Weighted clusters for the transverse-field Ising ferromagnet on a four-coordinated trigonal net, J = (−1, −0.6), h = 2

Spins 1/2 with Pauli matrices X, Y, Z sit on an infinite four-coordinated trigonal net. Its 3D cell has six sites (A1 to A6), and A2(0,−1,0) is A2 shifted by (0,−1,0) cells. Each cell's twelve bonds form two symmetry classes:
class 1, J₁ = −1: A1–A2, A1–A2(0,−1,0), A3–A4, A3–A4(1,1,1), A5–A6, A5–A6(1,0,0) (making chains)
class 2, J₂ = −0.6: A1–A5, A1–A5(0,0,1), A2–A3, A2–A3(0,0,1), A4–A6, A4–A6(0,0,−1) (making chains)
H = Σ J ZᵢZⱼ − h Σ Xᵢ counts each bond once, with h = 2. Bound the ground-state energy per site, e.

Bounds are rounded outwards (lower ones down, upper ones up). Unless stated otherwise, gaps and percentages come from the printed numbers.

Let z₁, z₂ be the means of ⟨ZZ⟩ over each class and x that of ⟨X⟩ over the sites. Then e = −z₁ − 0.6 z₂ − 2x. A site's X term anticommutes with its half of its bonds, of norm 1.6. Their squares add, so e ≥ −√(2² + 1.6²) ≥ −2.5613.

Any state bounds e from above. These repeat a unit along the given cell vectors, perhaps with commuting or disjoint gates on top, so that interval arithmetic can evaluate them on the infinite lattice.
optimized unit | repeated by | e ≤
six unentangled spins | (1,0,0) (0,1,0) (0,0,1) | −2.225 + 10⁻⁶
six spins with 12 commuting gates exp(−iθSᶻSᶻ), one a bond, in local axes | (1,0,0) (0,1,0) (0,0,1) | −2.2478
one 16-site and one 8-site cluster | (1,1,2) (1,0,−1) (0,1,−1) | −2.2400
one 16-site and one 8-site cluster joined by five 4-site and one 3-site gate | (1,1,2) (1,0,−1) (0,1,−1) | −2.2466

For Anderson's cluster bound, spread one cell's total couplings, −6 for z₁, −3.6 for z₂ and −12 for x, over the matching terms in a cluster, to make an operator W. Averaged over its symmetry copies, ⟨W⟩ = 6e in the ground state, so e ≥ λ/6 for its lowest eigenvalue λ. The weights can be tuned, and other terms added with weights that cancel over equivalent places, since neither changes that average. These are five of 38 clusters tried with tuned weights, each the best trade-off of bound and simplicity in its size range, except IV, picked as a weaker contrast:
I, a class-2 bond with four of its six neighbours: A1, A5, A2, A6, A2(0,−1,0), A6(1,0,0)
II, a class-1 bond with its six neighbours: A1, A2, A5, A3(0,0,1), A3, A5(0,0,1), A1(0,1,0), A2(0,−1,0)
III, a class-1 bond with its six neighbours and two further sites: A1, A2, A5, A3(0,0,1), A3, A5(0,0,1), A1(0,1,0), A2(0,−1,0), A6(1,0,1), A4(1,1,1)
IV, A1 with its four neighbours and six further sites: A1, A5, A5(0,0,1), A2, A2(0,−1,0), A6, A6(1,0,1), A3(0,−1,0), A3(0,0,1), A1(0,0,1), A1(0,0,−1)
V, a class-1 bond with its six neighbours and four further sites: A1, A2, A5, A3(0,0,1), A3, A5(0,0,1), A1(0,1,0), A2(0,−1,0), A6, A4(0,0,1), A6(1,0,0), A4(1,1,2)

The table has certified lower bounds on e, with the number of free weights in brackets. The gap is from a row's best bound to the best trial state's energy, relative to that energy's magnitude, 2.2478.
cluster | sites | bonds by class | equal weights | tuned weights | added pair terms | added three-site terms | gap | seconds
I | 6 | 4+1 | −2.4661 | −2.3178 (3) | −2.3178 (5) | −2.3178 (7) | 3.1% | 0.3
II | 8 | 3+4 | −2.4623 | −2.2886 (5) | −2.2833 (15) | −2.2833 (47) | 1.6% | 1
III | 10 | 5+4 | −2.4002 | −2.2816 (7) | −2.2731 (25) | −2.2730 (71) | 1.1% | 21
IV | 11 | 4+6 | −2.4406 | −2.2895 (8) | −2.2784 (41) | not run | 1.4% | 8
V | 12 | 7+5 | −2.3734 | −2.2752 (10) | −2.2660 (56) | not run | 0.81% | 26
On V, tuned weights close 78% of the gap from −2.3734 and added pair terms 7.3%. The 10 sites of III beat the 11 of IV by 0.0054.

Number the sites of V from 1 to 12. Each row's terms share its weight evenly.
for | terms | equal weight | mean in a ground state of that W | tuned weight
z₁ | 1–2 | −6/7 | 0.670 | −2.4
z₁ | 1–8, 2–7 | −12/7 | 0.519 | −2.3
z₁ | 3–9, 4–10 | −12/7 | 0.582 | −0.7
z₁ | 3–11, 4–12 | −12/7 | 0.496 | −0.6
z₂ | 1–3, 2–4 | −1.44 | 0.616 | −2.2
z₂ | 1–6, 2–5 | −1.44 | 0.461 | −1.4
z₂ | 9–10 | −0.72 | 0.529 | 0
x | 1, 2 | −2 | 0.563 | −7.2
x | 3, 4 | −2 | 0.638 | −2.2
x | 5, 6 | −2 | 0.876 | −0.7
x | 7, 8 | −2 | 0.840 | −1.2
x | 9, 10 | −2 | 0.728 | −0.4
x | 11, 12 | −2 | 0.854 | −0.3
Equal weights let x be 0.563 on site 1 but 0.876 on the equivalent site 5. Tuning gives these two terms the weights −3.6 and −0.35, and both means become 0.739 in a mixture of the tuned W's lowest states. With these rounded weights, interval Cholesky factorization proves W ≥ −13.6530, so e ≥ −2.2755. The table's −2.2752 comes from a separate certificate, with the weights tuned to seven decimals.

That optimum still tells apart operators that the lattice makes equivalent. Added terms equalize the sets (a), (b) and (c) in turn, each the best of up to four tried, using seven of the 46 further free weights.
set | added terms | mean just before its turn | weight
(a) | Z₁Z₄, Z₂Z₃ | 0.417 | −1.16
(a) | Z₁Z₉, Z₂Z₁₀ | 0.413 | 0.04
(a) | Z₅Z₇, Z₆Z₈ | 0.492 | 0.98
(a) | Z₅Z₉, Z₆Z₁₀ | 0.450 | 0.14
(b) | Y₁Y₄, Y₂Y₃ | −0.031 | −0.57
(b) | Y₁Y₉, Y₂Y₁₀ | −0.024 | 0.14
(b) | Y₅Y₇, Y₆Y₈ | 0.018 | 0.38
(b) | Y₅Y₉, Y₆Y₁₀ | 0.004 | 0.05
(c) | Z₁Z₇, Z₂Z₈ | 0.460 | −0.19
(c) | Z₉Z₁₁, Z₁₀Z₁₂ | 0.510 | 0.19
The 13 earlier weights are now −2.11, −2.21, −0.83, −0.85, −1.91, −1.69, 0, −7.63, −3.08, −0.17, −0.65, −0.17, −0.3. With this rounding, W ≥ −13.6097, so e ≥ −2.2683, a gain of 0.0072. With unrounded weights, the three steps bring 54%, 33% and 13% of the gain. The table's −2.2660 comes from a separate certificate, with all 56 free weights tuned to seven decimals.

The best lower bound is the table's entry for V with added pair terms, whose certificate isn't printed. So −2.2660 ≤ e ≤ −2.2478, which is 0.0228 to 0.0410 below the unentangled state's −2.225. Quantum Monte Carlo on 768 sites at temperature 1/10 gives an uncertified −2.2503 ± 0.0005, 86% of the way from the lower bound to the upper.
uncertified mean | optimum of cluster V | best trial state | difference × coefficient in e
z₁ | 0.5206 | 0.5735 | −0.0529
z₂ | 0.4858 | 0.5522 | −0.0398
x | 0.7269 | 0.6715 | 0.1108
The last column adds up to 0.0181, which differs from cluster V's gap of 0.0182 owing to rounding.

Retuning cluster III, without added terms, at other values of h gives these bounds, beside its uncertified means:
h | e ≥ | z₁ | z₂ | x
0.5 | −1.6393 | 0.98 | 0.98 | 0.16
1 | −1.7587 | 0.90 | 0.90 | 0.32
1.5 | −1.9661 | 0.75 | 0.74 | 0.52
2.5 | −2.6920 | 0.33 | 0.28 | 0.88
3 | −3.1464 | 0.24 | 0.19 | 0.93
4 | −4.1006 | 0.15 | 0.12 | 0.97
Used as a trial state at another h, the original ground state has energy e + (−x)(h − 2), which can't be below that row's bound. Since e ≤ −2.2478, h = 2.5 gives x ≤ (−2.6920 + 2.2478)/(−0.5) ≤ 0.889 and h = 1.5 gives x ≥ (−1.9661 + 2.2478)/0.5 ≥ 0.563.